Pair binding on a seven-site cluster with 18 bonds in the repulsive Hubbard model, over a range of U

The seven sites have one orbital each, and the 18 bonds are 1–2–…–7, 1–3, 1–4, 1–5, 1–7, 2–5, 2–6, 2–7, 3–6, 3–7, 4–6, 4–7 and 5–7. The Hamiltonian is H = −t Σ hᵢⱼ + U Σ nᵢ↑nᵢ↓, where hᵢⱼ = Σσ (c†ᵢσ cⱼσ + h.c.) hops along a bond. Here t = 1, so energies are in units of t.

E(N) is the lowest energy of this finite model with N electrons, and Δ = E(4) + E(2) − 2E(3) is negative when a pair binds. What is its sign throughout 6 ≤ U ≤ 16?

Lower bounds are rounded down, and intervals where Δ's sign is proved are rounded inwards. Percentages come from the printed intervals.

The one-electron levels are −5.162, 0 (three times), 1.162 and 2 (twice), so three free electrons leave an open shell, with one in the three orbitals at 0. Values on a grid prove nothing in between, but each E is a minimum of functions linear in U, and so is concave. It therefore lies above the chord through any two lower bounds, between their points, and below the straight line ⟨H(U)⟩ of any one trial state, whose slope is that state's number of doubly occupied sites. The lower bounds below come from verified Cholesky factorizations (the numbers of multiplets are 49 for N = 2, 147 for N = 3 and 441 for N = 4; 0.4 s in all), and the lines from the lowest state at each point, rounded upwards.

U | E(2) ≥ | line above E(2) | E(3) ≥ | line above E(3) | E(4) ≥ | line above E(4)
6 | −9.7288 | −10.1304 + 0.067U | −9.2215 | −9.9185 + 0.1162U | −8.7454 | −9.7233 + 0.163U
8 | −9.6086 | −10.0401 + 0.054U | −9.0163 | −9.7404 + 0.0906U | −8.4579 | −9.4707 + 0.1267U
10 | −9.5108 | −9.9533 + 0.0443U | −8.8546 | −9.5757 + 0.0722U | −8.2321 | −9.238 + 0.1007U
12 | −9.4300 | −9.8723 + 0.0369U | −8.7246 | −9.4274 + 0.0586U | −8.0509 | −9.029 + 0.0816U
14 | −9.3623 | −9.798 + 0.0312U | −8.6181 | −9.2956 + 0.0484U | −7.9029 | −8.8433 + 0.0672U
16 | −9.3047 | −9.7303 + 0.0267U | −8.5295 | −9.1788 + 0.0406U | −7.7800 | −8.6791 + 0.0563U

The lines above the mean of E(2) and E(4) from U = 14 and 16 meet at U ≈ 15.058, at a height of −8.5798. The rival chord, under E(3), is at −8.5712 there and clears both ends too, so Δ < 0 on that whole interval. The points were chosen one at a time, each near the middle of a long stretch that was still open. Using every interval's chords and the lines from its two ends, they decide this much:

point added | proved | share of the range left open
6 and 16 | Δ < 0 on (6, 6.33) and (15.6, 16) | 93%
12 | Δ < 0 on (6, 6.47), (11.37, 13.43) and (14.47, 16) | 59%
8 | Δ < 0 on (6, 8.93), (10.9, 13.43) and (14.47, 16) | 30%
10 | Δ < 0 on (6, 13.43) and (14.47, 16) | 10%
14 | Δ < 0 on (6, 16) | 0%

Repulsion alone thus binds a pair here: at U = 8, two copies of the cluster gain at least 0.0326 (in units of t) by holding 2 and 4 electrons instead of 3 each.